Four electrons in a quartic double well, in one dimension

Four electrons (ħ = m = 1) move in the continuum on the whole line, in the potential v(x) = 0.1x⁴ − 0.4x². They have the softened Coulomb repulsion w(r) = 0.5/√(r² + 0.25). E is the lowest singlet, and E′ the lowest triplet.

Bounds, including those on v, orbital energies and Onsager's cost, are rounded outwards (lower ones down, upper ones up). Gaps and the percentage recovered come from the printed numbers.

Cutting the line at ±5 with Neumann conditions can only lower E, and v ≥ 52.500 outside. With one, two, three or four electrons out there, their repulsion dropped and the rest bounded as below, the energy is at least 1.456 + 52.500 = 53.956, 0.388 + 2 × 52.500 = 105.388, −0.024 + 3 × 52.500 = 157.476 or 4 × 52.500 = 210.000. So a lower bound for |x| < 5 holds on the whole line, up to 53.956.

Inside the cuts, orbitals 1 to 5 have energies of at least −0.024, 0.376, 1.256, 2.260, 3.417. Dropping w gives E ≥ −2 × 0.024 + 2 × 0.376 = 0.704.

Onsager: w is positive definite, so the four electrons with countercharges 0.9, 1, 1 and 0.9 at −1.75, −0.75, 0.75 and 1.75 have energy ≥ 0, self-terms included. In place of their repulsion, v gains 0.9w(|x + 1.75|) + w(|x + 0.75|) + w(|x − 0.75|) + 0.9w(|x − 1.75|), at a cost of ½(4 + 0.9² + 1² + 1² + 0.9²)w(0) + 1.8w(1) + w(1.5) + 1.8w(2.5) + 0.81w(3.5) ≤ 5.399. The new levels inside the cuts give E ≥ 2 × 1.695 + 2 × 2.036 − 5.399 = 2.063, recovering 61% of w's effect (about 2.23).

A preliminary trial state gives E ≤ 2.94. Bazley's inequality w ≥ P[P(w + c)⁻¹P]⁻¹P − c holds for any projection P and shift c > 0. If P keeps the orbital products with energy under the cutoff 2.94 + 6c, all others stay at or above 2.94, and a finite matrix gives the bound. Projected singly, the pairs in the orbitals (1,1,2,2), even or odd under exchange, would trade means for harmonic means:
pair | number | ⟨w⟩ | 1/⟨1/(w + 0.2)⟩ − 0.2
(1,1) even | 1 | 0.492 | 0.400
(1,2) odd | 3 | 0.430 − 0.177 ≈ 0.253 | 0.231
(1,2) even | 1 | 0.430 + 0.177 ≈ 0.607 | 0.524
(2,2) even | 1 | 0.443 | 0.325
First order is about 0.704 + 0.492 + 3 × 0.253 + 0.607 + 0.443 ≈ 3.005. The cutoff 4.14 keeps twelve singlets and gives 2.872. The best trial state's main configurations in the first eight orbitals have these uncertified weights.
orbitals | energy | in that matrix's lowest state | in the best trial state
(1,1,2,2) | −2 × 0.024 + 2 × 0.376 = 0.704 | 0.9671 | 0.9628
(1,2,2,3) | −0.024 + 2 × 0.376 + 1.256 = 1.984 | 0.0218 | 0.0207
(1,1,2,4) | −2 × 0.024 + 0.376 + 2.260 = 2.588 | 0.0078 | 0.0098
(1,1,3,3) | −2 × 0.024 + 2 × 1.256 = 2.464 | 0.0018 | 0.0027
(2,2,3,3) | 2 × 0.376 + 2 × 1.256 = 3.264 | 0.0006 | 0.0009
(1,2,3,4) | −0.024 + 0.376 + 1.256 + 2.260 = 3.868 | 0.0009 | 0.0008
(1,2,2,5) | −0.024 + 2 × 0.376 + 3.417 = 4.145 | left out | 0.0006
all others | – | under 0.0005 | 0.0017

Rayleigh–Ritz with walls at ±5 gives upper bounds, and gaps are relative to w's effect, 2.23.
c | cutoff | Neumann states | lower | upper | gap | time
0.2 | 4.14 | 12 | 2.872 | 2.946 | 3.3% | 30 ms
0.5 | 5.94 | 29 | 2.911 | 2.940 | 1.3% | 40 ms
1 | 8.94 | 77 | 2.9286 | 2.9362 | 0.34% | 30 ms
2 | 14.94 | 289 | 2.9337 | 2.9354 | 0.076% | 0.12 s
3 | 20.94 | 697 | 2.93473 | 2.93520 | 0.021% | 0.36 s
At the fixed cutoff 14.94, c = 0.1 gives 2.9288, c = 1 gives 2.9327, c = 2 gives 2.9337 and c = 2.2 gives only the omitted states' 14.94 − 6 × 2.2 = 1.74. Altogether 2.93473 ≤ E ≤ 2.93520.

The same method encloses the other states.
state | bound without w (inside the cuts) | main orbitals and weight | lower | upper | minus E
lowest triplet | 1.584 | (1,1,2,3), 97% | 3.72932 | 3.72976 | [0.79412, 0.79503]
lowest quintet | 3.868 | (1,2,3,4), 99% | 5.628437 | 5.628505 | [2.693237, 2.693775]
The ratio of the quintet's excitation energy to the triplet's lies in [3.3875, 3.3922].

Other repulsions give:
w | E | E′ − E
0.05/√(r² + 0.25) | [0.93563, 0.93566] | [0.87083, 0.87091]
0.125/√(r² + 0.25) | [1.27671, 1.27678] | [0.85709, 0.85733]
0.25/√(r² + 0.25) | [1.83777, 1.83796] | [0.83503, 0.83579]
0.75/√(r² + 0.25) | [4.0005, 4.0028] | [0.7530, 0.7575]